Certifying the spin gap of an octagonal bipyramid in the Hubbard model

The 10 sites have one orbital each, and the 24 bonds are 1–2–…–9, 1–8, 1–9, 1–10, 2–9, 2–10, 3–9, 3–10, 4–9, 4–10, 5–9, 5–10, 6–9, 6–10, 7–9, 7–10 and 8–10. The Hamiltonian is H = −t Σ hᵢⱼ + U Σ nᵢ↑nᵢ↓, where hᵢⱼ = Σσ (c†ᵢσ cⱼσ + h.c.) hops along a bond. Here t = −1 and U = 2, so energies are in units of |t|.

For 10 electrons in this finite lattice model, E(S) is the lowest energy with total spin S. Which spin lies lowest, and by how much?

Bounds are rounded outwards (lower ones down, upper ones up). Gaps and ratios come from the rounded numbers.

The one-electron levels are −3.123, −2, −1.414 (twice), 0 (three times), 1.414 (twice) and 5.123, so 10 free electrons leave an open shell, with two in the three orbitals at 0. That level is spanned by |1⟩ − |3⟩ + |5⟩ − |7⟩, |2⟩ − |4⟩ + |6⟩ − |8⟩ and |9⟩ − |10⟩. The odd ring on sites 4, 5 and 10 puts the graph outside Lieb's theorem. The table has the first four of the six possible spins.

S | multiplets | free electrons | E(S) ≤ (Lanczos vector)
0 | 19,404 | −15.90 | −11.6954
1 | 29,700 | −15.90 | −11.6726
2 | 12,375 | −14.49 | −10.6551
3 | 1,925 | −11.66 | −8.7048

The trial states suggest Δ = E(1) − E(0) ≈ 0.0228, but a positive lower bound on Δ needs a lower bound on E(1) above −11.6954. We minimize ⟨H⟩ over moments for which ⟨A†B⟩ is a positive semidefinite matrix, and verify the dual solution in interval arithmetic. The sector enters as ⟨A†Z⟩ = 0 for Z = Σnᵢ − 10 and the total Sᶻ − S and S⁺, which annihilate a multiplet's top state. Moments are averaged over the 32 permutations of the sites that preserve H. Rung 0 draws A and B from 1, cᵢσ, nᵢ, nᵢ↑nᵢ↓, cᵢ↑cᵢ↓ and the spins Sᵢ, and each later rung adds a family, all together with adjoints, spin-rotated images and i ↔ j.

rung | added | moments | seconds | E(0) ≥ | E(1) ≥ | Δ ≥ | Δ ≤
0 | – | 41 and 69 | 0.1 | −15.9031 | −15.9031 | −4.2077 | 4.2305
1 | nᵢ↓cᵢ↑ on the 10 sites | 54 and 95 | 0.09 | −12.7962 | −12.4733 | −0.7779 | 1.1236
2 | Sᶻᵢcⱼ↑ + S⁻ᵢcⱼ↓ on the 24 bonds | 138 and 272 | 0.5 | −12.3195 | −12.1174 | −0.4220 | 0.6469
3 | Sᶻᵢcₖ↑ + S⁻ᵢcₖ↓ on the 21 pairs i, k two bonds apart | 277 and 591 | 2.0 | −11.9155 | −11.8498 | −0.1544 | 0.2429
4 | nᵢcⱼ↑ on the 24 bonds | 440 and 943 | 8.4 | −11.9119 | −11.8437 | −0.1483 | 0.2393
5 | c†ᵢσ cⱼσ′ and cᵢσ cⱼσ′ on the 24 bonds | 501 and 1091 | 9.3 | −11.9071 | −11.8400 | −0.1446 | 0.2345
6 | c†ⱼ↓cᵢ↑cᵢ↓ on the 24 bonds | 694 and 1500 | 13 | −11.8843 | −11.8197 | −0.1243 | 0.2117

No rung proves Δ > 0: the last leaves 0.1471 between the bounds on E(1), which is 6.5 times the expected gap. The differences of each rung's two lower bounds, 0.3229, 0.2021, 0.0657, 0.0682, 0.0671 and 0.0646 from rung 1 on, are only estimates. At rung 6, a rotation-invariant mixture with only ⟨S²⟩ ≥ 2 has 694 moments and gives E(1) ≥ −11.8695, a loss of 0.0498. Keeping Sᶻ = 1 but dropping the condition on S⁺ gives −11.8198, a loss of 0.0001.

Some uncertified moments at rung 6, beside the symmetry-averaged trial states', are:

moment | S = 0, optimum | S = 0, trial | S = 1, optimum | S = 1, trial
⟨Sᶻ₁⟩ | 0.000 | 0.000 | 0.062 | 0.060
⟨Sᶻ₉⟩ | 0.000 | 0.000 | 0.250 | 0.260
⟨h₁₂⟩ | −0.964 | −0.968 | −0.959 | −0.968
⟨h₁₉⟩ | −0.478 | −0.480 | −0.479 | −0.480
electrons per orbital at −2.000 | 1.956 | 1.963 | 1.955 | 1.963
electrons per orbital at −1.414 | 1.931 | 1.947 | 1.922 | 1.947
electrons per orbital at 0.000 | 0.699 | 0.684 | 0.705 | 0.684
electrons per orbital at 1.414 | 0.044 | 0.045 | 0.045 | 0.045

For other values of U the first rungs give these lower bounds on Δ.

U | E(0) ≤ | E(1) ≤ | difference | rung 1 | rung 2 | rung 3 | rung 4 | rung 5 | rung 6
−8 | −45.863 | −41.105 | 4.758 | 2.082 | 2.296 | 2.812 | 3.135 | 3.231 | 3.686
−2 | −21.950 | −21.245 | 0.705 | 0.038 | 0.108 | 0.368 | 0.442 | 0.495 | 0.579
1 | −13.676 | −13.669 | 0.007 | −0.302 | −0.177 | −0.051 | −0.047 | −0.045 | −0.039
4 | −8.441 | −8.362 | 0.079 | −1.752 | −0.897 | −0.446 | −0.432 | −0.425 | −0.366
8 | −4.726 | −4.572 | 0.154 | −2.623 | −1.165 | −0.631 | −0.610 | −0.603 | −0.522
16 | −2.641 | −2.556 | 0.085 | −1.933 | −0.434 | −0.125 | −0.117 | −0.114 | −0.093